Quenched free energy of a disordered Blume–Capel chain

An infinite chain has spins σ = 0, ±1. A step adds a spin, with weight x^(1 + σσ′) for its bond, times u if it is ±1 or v if it is 0. Steps are independently of type A with (u, v) = (1, 5) or B with (u, v) = (5, 1), equally likely, and x = 2 throughout. Bound γ = lim ⟨ln Z⟩/N = −βf per step.

Bounds are rounded outwards (lower ones down, upper ones up), as are the least and greatest ratios below. Gaps come from the printed numbers.

The state is the last spin, ±1 or 0. From the old state (row) to the new (column), the transfer matrices are A = [5 10; 4 10] and B = [25 2; 20 2].

By Jensen, averaging Z itself bounds γ from above: (1/2)A + (1/2)B = [15 6; 12 6] has the characteristic polynomial λ² − 21λ + 18 and top eigenvalue (21 + 3√41)/2 ≈ 20.1047, so γ ≤ 3.0010. Multiplying each type's matrix by some c > 0 only adds ⟨ln c⟩ to γ, but can improve this annealed bound (Morita). Annealing shifts the types' frequencies to 0.344 and 0.656, and c = (9, 5) counters that. It gives [85 50; 68 50], with eigenvalue (135 + 5√593)/2 ≈ 128.3790, and subtracting (1/2) ln 9 + (1/2) ln 5 leaves γ ≤ 2.9517. Such weights on runs of 2, 3 and 4 steps give 2.9513186, 2.9513184 and 2.9513184. From below, ln Z is convex in the entries' logarithms, so each entry may be replaced by its geometric mean: [11.1803 4.47214; 8.94427 4.47214] has eigenvalue 14.9851, and γ ≥ 2.7070.

End the product of matrices with the column e = (1, 1), which doesn't change γ. A step M after the k steps W multiplies Z by a weighted mean of the ratios of WMe's components to We's, whatever came earlier. So the mean logarithms of the least and greatest ratio bound γ.
k = 0: Ae = (15, 14): 14 to 15; Be = (27, 22): 22 to 27. So (1/2) ln 14 + (1/2) ln 22 ≤ γ ≤ (1/2) ln 15 + (1/2) ln 27, or 2.865 ≤ γ ≤ 3.002.
k = 1: AAe = (215, 200): 100/7 to 43/3; ABe = (355, 328): 164/7 to 71/3; BAe = (403, 328): 164/11 to 403/27; BBe = (719, 584): 292/11 to 719/27. So (1/4) ln(100/7) + (1/4) ln(164/7) + (1/4) ln(164/11) + (1/4) ln(292/11) ≤ γ ≤ (1/4) ln(43/3) + (1/4) ln(71/3) + (1/4) ln(403/27) + (1/4) ln(719/27), or 2.9485 ≤ γ ≤ 2.9530.
k = 2: AAAe = (3075, 2860): 143/10 to 615/43; AABe = (5055, 4700): 47/2 to 1011/43; ABAe = (5295, 4892): 1223/82 to 1059/71; ABBe = (9435, 8716): 2179/82 to 1887/71; BAAe = (5775, 4700): 1175/82 to 14.331; BABe = (9531, 7756): 1939/82 to 23.651; BBAe = (10731, 8716): 14.924 to 14.925; BBBe = (19143, 15548): 26.623 to 26.625. The unrounded ratios give 2.95122 ≤ γ ≤ 2.95138.
k = 3: AAAAe = (43975, 40900): 14.300 to 14.301; AAABe = (72275, 67220): 23.503 to 23.505; AABAe = (75395, 70100): 701/47 to 14.915; AABBe = (134335, 124900): 1249/47 to 26.575; ABAAe = (75875, 70100): 14.329 to 14.330; ABABe = (125215, 115684): 23.647 to 23.648; ABBAe = (140815, 130084): 14.924 to 14.925; ABBBe = (251195, 232052): 26.623 to 26.624; BAAAe = (82595, 67220): 14.302 to 14.303; BAABe = (135775, 110500): 1105/47 to 23.511; BABAe = (142159, 115684): 14.915 to 14.916; BABBe = (253307, 206132): 26.577 to 26.578; BBAAe = (153775, 124900): 14.329 to 14.330; BBABe = (253787, 206132): 23.649 to 23.650; BBBAe = (285707, 232052): 14.924 to 14.925; BBBBe = (509671, 413956): 26.624 to 26.625. The unrounded ratios give 2.9513153 ≤ γ ≤ 2.9513201.

Gaps are relative to the plain annealed bound's excess over the last row's midpoint, 0.0497.
k | sequences | γ ≥ | γ ≤ | gap | time
3 | 16 | 2.9513153 | 2.9513201 | 0.0097% | <0.01 s
4 | 32 | 2.95131822 | 2.95131838 | 0.00032% | <0.01 s
5 | 64 | 2.951318320 | 2.951318326 | 1.2×10⁻⁵% | <0.01 s

The periodic chain AB = [325 30; 300 28] grows at 2.9328 per step, below γ. Long pure stretches, with eigenvalues (15 + √185)/2 and (27 + √689)/2, give 2.9711, above γ.